Concavity in a coupling for the spin-1/2 XXZ model on a graph of five sites and seven bonds

The bonds ⟨ij⟩ are 1–2, 1–3, 1–4, 2–5, 3–4, 3–5, 4–5. H = Σ J [Δ SᵢᶻSⱼᶻ − SᵢˣSⱼˣ − SᵢʸSⱼʸ], in the sector whose total Sᶻ is N below its maximum. Bound the lowest eigenvalue E(Δ) over the whole range given, and at its midpoint the ground-state mean O of dH/dΔ, which is Σ J SᵢᶻSⱼᶻ.
  (a) N = 2; J = 4; −1 ≤ Δ ≤ 1
  (b) N = 2; J = 4; 3 ≤ Δ ≤ 5

Bounds are rounded outwards (lower ones down, upper ones up). Percentages come from the rounded numbers as printed.

(a) No off-diagonal element is positive, so by Perron–Frobenius some ground state is nonnegative and has every symmetry. Up to the site permutations (1 5) and (3 4), the amplitudes (with their weights) are ψ₁ on ↓↓↑↑↑ (2), ψ₂ on ↓↑↓↑↑ (4), ψ₃ on ↓↑↑↑↓ (1), ψ₄ on ↑↓↓↑↑ (2), ψ₅ on ↑↑↓↓↑ (1). The weight w counts the configurations that share an amplitude. H is symmetric for the squared norm Σ wψ², and ⟨H⟩ = Σ wψ(Hψ)/Σ wψ². On the amplitudes, H acts as
  (Hψ)₁ = Δψ₁ − 2ψ₃ − 4ψ₄
  (Hψ)₂ = (−2 − Δ)ψ₂ − 2ψ₃ − 2ψ₄ − 2ψ₅
  (Hψ)₃ = −4ψ₁ − 8ψ₂ − 5Δψ₃
  (Hψ)₄ = −4ψ₁ − 4ψ₂ + (−2 − 3Δ)ψ₄
  (Hψ)₅ = −8ψ₂ − Δψ₅

For any positive ψ, the lowest level is a weighted average of the entry-by-entry ratios Hψ/ψ, as the overlap of ψ with that nonnegative ground state shows. So the least ratio is a lower bound (Barta). Barta's bound at the two ends:
  at Δ = −1, ψ = (1, 1, 1, 1, 1) gives Hψ = (−7, −7, −7, −7, −7) and E ≥ −7
  at Δ = 1, ψ = (23, 32, 60, 38, 27) gives Hψ = (−249, −346, −648, −410, −283) and E ≥ −249/23 ≥ −10.83
A minimum of linear functions is concave, so in between E lies above the chord through these bounds: E ≥ −8.915 − 1.915Δ.

The trial state (8, 10, 13, 11, 9) gives
  E ≤ [−1120 − 3440 − 1456 − 2068 − 720 + (128 − 400 − 845 − 726 − 81)Δ]/(128 + 400 + 169 + 242 + 81) = (−8804 − 1924Δ)/1020,
so −8.915 ≤ E(0) ≤ −8.63. The midpoint's ground state is a trial state at both ends, so E(midpoint ± s) ≤ E(midpoint) ± sO. Thus (−10.83 + 8.63) ≤ O ≤ (−8.63 + 7), or −2.200 ≤ O ≤ −1.630. Numerically (uncertified) E(0) ≈ −8.632 and O ≈ −1.872, so the range is 30% of |O|.

(b) Now
  (Hψ)₁ = Δψ₁ − 2ψ₃ − 4ψ₄
  (Hψ)₂ = (−2 − Δ)ψ₂ − 2ψ₃ − 2ψ₄ − 2ψ₅
  (Hψ)₃ = −4ψ₁ − 8ψ₂ − 5Δψ₃
  (Hψ)₄ = −4ψ₁ − 4ψ₂ + (−2 − 3Δ)ψ₄
  (Hψ)₅ = −8ψ₂ − Δψ₅

Barta's bound at the two ends:
  at Δ = 3, ψ = (8, 12, 54, 13, 7) gives Hψ = (−136, −208, −938, −223, −117) and E ≥ −469/27 ≥ −17.38
  at Δ = 5, ψ = (4, 6, 49, 5, 3) gives Hψ = (−98, −156, −1289, −125, −63) and E ≥ −1289/49 ≥ −26.31
The chord gives E ≥ −3.985 − 4.465Δ.

The trial state (1, 2, 13, 2, 1) gives
  E ≤ [−68 − 288 − 260 − 64 − 16 + (2 − 16 − 845 − 24 − 1)Δ]/(2 + 16 + 169 + 8 + 1) = (−696 − 884Δ)/196,
so −21.845 ≤ E(4) ≤ −21.59. The ends then give (−26.31 + 21.59) ≤ O ≤ (−21.59 + 17.38), or −4.720 ≤ O ≤ −4.210. Numerically E(4) ≈ −21.626 and O ≈ −4.493, so the range is 11% of |O|.